Bounds on ground-state correlations in the Hubbard model on the anisotropic triangular lattice at n = 3/2

Spin-½ electrons move on an infinite two-dimensional lattice. The bond vectors, in the lattice basis, are of two types:
  α (sides): (1,0), (0,1), with t = 1
  β (one diagonal): (1,1), with t = 0.8
Each site has six bonds.

  H = −Σ_bonds t T_ij + Σ_sites U d_i,

with T_ij = Σ_σ (c†_iσ c_jσ + h.c.), n_i = n_i↑ + n_i↓ and d_i = n_i↑ n_i↓. Here U = 1. There are n = 3/2 electrons per site, and e is the ground-state energy per site. What can be proved about ⟨d(00)⟩ and ⟨S(00)·S(01)⟩, with S_i the spin at i, and about other local means, in any ground state averaged over the translations and point symmetries of H? Sites are named by position, so 10 is the site at (1,0).

Bounds and proved ranges are rounded outwards (lower ends down, upper ends up), and a tiny safety margin can shift even round values. Percentages and ratios come from the printed numbers.

Averaging also over spin rotations changes none of the means bounded here. The state's expectation values (moments) have the given density, and obey four more kinds of constraint. Minimizing and maximizing a mean over all symmetric moments that do so is a semidefinite program, whose dual certifies the range.

Positivity: ⟨O†O⟩ ≥ 0 for every O on one bond, and for all linear combinations of the following. Operators are taken from windows: those of radius 0 to 2, counted in bonds, around the sites 00 01 11 hold 3, 12 and 27 sites. The largest supplies c_i; b_i. That of radius 0 supplies S_i; {n_i, n_i²}; c_i c_i; c†_i c_j; c_i c_j; ñ_i c_j; S_i c_j; c†_i c_j c_j; S_i S_j; c†_i c_j c_k; S_i b_j. Here a pair i, j is a bond; a triple i, j, k is any three connected sites; ñ_i = n_i − 1; b_iσ = (2n_i,−σ − 1)c_iσ. Adjoints and all spin components are included. Positivity is also imposed for all O on the sites 00 01 10 11. These involve 815 moments and give e ≥ −0.6842.

Energy: a ground state lies below every trial state. Uncorrelated sites, filled at random so as to minimize just the on-site terms, have energy 0.5. A Hartree–Fock state with no appreciable local spins and about equal densities on all sites gives e ≤ −0.6062. Separate strips holding 5/6 of the bonds, in matrix-product states of bond dimension 50, give e ≤ −0.4774. So the moments' energy is held below −0.6062.

Stationarity: ⟨[H, O]⟩ = 0 for every number-conserving O. A search among O of low degree gave 13 independent equations with no new moments, raising the bound to −0.6840. Examples follow. We write P_ij = c†_i↑ c†_i↓ c_j↓ c_j↑ + h.c., X_ij = Σ_σ (c†_iσ c_jσ + h.c.) n_i,−σ, Y_ij = Σ_σ (c†_iσ c_jσ + h.c.)(n_i,−σ − n_j,−σ)², S_ij = ½ c†_i σ c_j + h.c. (σ being the Pauli matrices) and R_kij = c†_k↑ c†_k↓ (c_i↓ c_j↑ + c_j↓ c_i↑) + h.c.
O = Σ_σ n_i,−σ c†_iσ c_jσ − h.c., with i = 21, j = 11, gives after merging equivalent terms
  4⟨d(11)⟩ − ⟨n(11) n(21)⟩ + 4⟨S(11)·S(21)⟩ + 2⟨P(11,21)⟩ + 0.8⟨X(11,21)⟩ + 0.5⟨Y(11,21)⟩ + ⟨X(11,22)⟩ + ⟨X(12,21)⟩ + ⟨X(01,21)⟩ + 0.8⟨X(11,32)⟩ − 0.4⟨n(11) T(21,22)⟩ − 0.5⟨n(21) T(11,22)⟩ + 1.6⟨S(11)·S(21,22)⟩ + 2⟨S(21)·S(11,22)⟩ + 0.8⟨R(11,21,22)⟩ + ⟨R(21,11,22)⟩ − 0.5⟨n(21) T(11,20)⟩ + 2⟨S(21)·S(11,20)⟩ + ⟨R(21,11,20)⟩ − 0.5⟨n(21) T(11,31)⟩ + 2⟨S(21)·S(11,31)⟩ + ⟨R(21,11,31)⟩ − 0.4⟨n(21) T(11,32)⟩ + 1.6⟨S(21)·S(11,32)⟩ + 0.8⟨R(21,11,32)⟩ = 0.
Without stationarity, the moments found at the lowest and highest ⟨d(00)⟩ make it −0.12 and 0.28.
O = Σ_σ n_i,−σ c†_iσ c_jσ − h.c., with i = 22, j = 11, gives after merging equivalent terms
  3.2⟨d(11)⟩ + 2⟨X(11,12)⟩ − 0.8⟨n(11) n(22)⟩ + 3.2⟨S(11)·S(22)⟩ + 1.6⟨P(11,22)⟩ + 0.5⟨Y(11,22)⟩ + 2⟨X(01,22)⟩ + 0.8⟨X(00,22)⟩ − ⟨n(11) T(12,22)⟩ + 4⟨S(11)·S(12,22)⟩ + 2⟨R(11,12,22)⟩ − ⟨n(22) T(11,23)⟩ + 4⟨S(22)·S(11,23)⟩ + 2⟨R(22,11,23)⟩ − 0.4⟨n(22) T(11,33)⟩ + 1.6⟨S(22)·S(11,33)⟩ + 0.8⟨R(22,11,33)⟩ = 0.
Without stationarity, the moments found at the lowest and highest ⟨d(00)⟩ make it 0.04 and 0.10.

Stability: the state is a ground state of H − μN for some chemical potential μ, so ⟨O†[H − μN, O]⟩ ≥ 0. This is imposed for linear combinations of one-site operators from the window of radius 0. Since μ is unknown, they have to conserve N. For Hermitian O it is the sum rule ⟨[O, [H, O]]⟩ ≥ 0:
  O = d(00) gives 4⟨X(00,01)⟩ + 1.6⟨X(00,11)⟩ ≥ 0;
  O = n(00) gives 4⟨T(00,01)⟩ + 1.6⟨T(00,11)⟩ ≥ 0.

The table has the proved ranges as constraints are added, and then as some are weakened again.
constraints | ⟨d(00)⟩ | ⟨S(00)·S(01)⟩ | seconds
single bonds and energy | 0.499 to 0.735 | −0.373 to 0.106 | 0.1
positivity and energy | 0.499 to 0.603 | −0.128 to 0.056 | 8
+ stationarity | 0.499 to 0.598 | −0.124 to 0.056 | 7
+ stability | 0.499 to 0.598 | −0.124 to 0.056 | 6
no energy ceiling | 0.499 to 0.751 | −0.222 to 0.126 | 6
no energy ceiling and no stability | 0.499 to 0.751 | −0.222 to 0.126 | 6
For ⟨d(00)⟩, stationarity narrows the range by 4.8%. With no ceiling it is 2.5 times as wide. For ⟨S(00)·S(01)⟩, stationarity narrows the range by 2.2%. With no ceiling it is 1.9 times as wide.

With all constraints, the proved ranges are these, beside uncertified values.
mean | bonds apart | proved range | best trial state
⟨d(00)⟩ | 0 | 0.499 to 0.598 | 0.563
⟨T(00,01)⟩ | 1 | 0.326 to 0.674 | 0.540
⟨T(00,11)⟩ | 1 | −0.248 to 0.600 | 0.110
⟨S(00)·S(01)⟩ | 1 | −0.124 to 0.056 | −0.027
⟨S(00)·S(11)⟩ | 1 | −0.168 to 0.077 | −0.001
⟨n(00) n(11)⟩ | 1 | 2.049 to 2.449 | 2.248
⟨n(00) n(01)⟩ | 1 | 2.080 to 2.387 | 2.213
⟨P(00,11)⟩ | 1 | −0.134 to 0.151 | 0.002
⟨P(00,01)⟩ | 1 | −0.078 to 0.146 | 0.037

The sign of the spin correlation is left open for ⟨S(00)·S(01)⟩ and ⟨S(00)·S(11)⟩. The energy itself is known to 7.0% of the 1.1062 gained over the uncorrelated sites: −0.6840 ≤ e ≤ −0.6062.